Three bosons in a double well, in one dimension

Three bosons (ħ = m = 1) move in the continuum on the whole line, in the potential v(x) = −7 exp(−(x + 1.5)²/0.5625) − 7 exp(−(x − 1.5)²/0.5625). They have the Rydberg-dressed repulsion w(r) = 2/[1 + (r/2)⁶]. E is the lowest level, and E′ the second level.

Bounds, including those on v and orbital energies, are rounded outwards (lower ones down, upper ones up). Tabulated gaps come from the printed numbers.

Cutting the line at ±5 with Neumann conditions can only lower E, and v ≥ −0.001 outside. With one, two or three particles out there, their repulsion dropped and the rest bounded as below, the energy is at least −9.445 − 0.001 = −9.446, −4.847 − 2 × 0.001 = −4.849 or −3 × 0.001 = −0.003. So a lower bound for |x| < 5 holds on the whole line, up to −9.446.

Inside the cuts, orbitals 1 to 4 have energies of at least −4.847, −4.837, −1.455, −1.229. Dropping w gives E ≥ −3 × 4.847 = −14.541.

A preliminary trial state gives E ≤ −12.07. Bazley's inequality w ≥ P[P(w + c)⁻¹P]⁻¹P − c holds for any projection P and shift c > 0. If P keeps the orbital products with energy under the cutoff −12.07 + 3c, all others stay at or above −12.07, and a finite matrix gives the bound. Projected singly, the pairs in the orbitals (1,1,1), even or odd under exchange, would trade means for harmonic means:
pair | number | ⟨w⟩ | 1/⟨1/(w + 0.3)⟩ − 0.3
(1,1) even | 3 | 1.125 | 0.499
First order is about −14.541 + 3 × 1.125 ≈ −11.166. The cutoff −11.17 keeps four states and gives −12.176. That matrix's lowest state has the opposite parity to the best trial state, whose main configurations in the first eight orbitals have these uncertified weights.
orbitals | energy | in the best trial state
(1,1,1) | −3 × 4.847 = −14.541 | 0.7423
(1,2,2) | −4.847 − 2 × 4.837 = −14.521 | 0.2469
(1,1,3) | −2 × 4.847 − 1.455 = −11.149 | 0.0076
(1,2,4) | −4.847 − 4.837 − 1.229 = −10.913 | 0.0027
all others | – | 0.0005

Rayleigh–Ritz with walls at ±5 gives upper bounds, and gaps are relative to w's effect, 2.46.
c | cutoff | Neumann states | lower | upper | gap | time
0.3 | −11.17 | 4 | −12.18 | −12.03 | 6.1% | 30 ms
0.7 | −9.97 | 10 | −12.095 | −12.073 | 0.89% | 30 ms
1.5 | −7.57 | 27 | −12.0799 | −12.0750 | 0.20% | 30 ms
3 | −3.07 | 91 | −12.07667 | −12.07611 | 0.023% | 40 ms
5 | 2.93 | 298 | −12.076334 | −12.076272 | 0.0025% | 70 ms
10 | 17.93 | 1155 | −12.0762900 | −12.0762862 | 0.00015% | 0.58 s
So −12.0762900 ≤ E ≤ −12.0762862. Even without w, the enclosures of the orbital energies would leave a gap of 1.3×10⁻⁶. Removing particles in turn leaves two particles in [−9.44453, −9.44452], costing 2.6317562 to 2.6317700, then one particle in [−4.84649, −4.84648], costing 4.59803 to 4.59805.

The same method encloses the other state.
state | bound without w (inside the cuts) | main orbitals and weight | lower | upper | minus E
second level | −14.531 | (2,2,2), 74% | −12.0634705 | −12.0634668 | [0.0128157, 0.0128232]

Other repulsions give:
w | E | E′ − E
0.2/[1 + (r/2)⁶] | [−14.28462, −14.28461] | [0.01964, 0.01966]
0.5/[1 + (r/2)⁶] | [−13.91164, −13.91162] | [0.01817, 0.01820]
1/[1 + (r/2)⁶] | [−13.29484, −13.29483] | [0.01606, 0.01608]
3/[1 + (r/2)⁶] | [−10.87430, −10.87427] | [0.01046, 0.01053]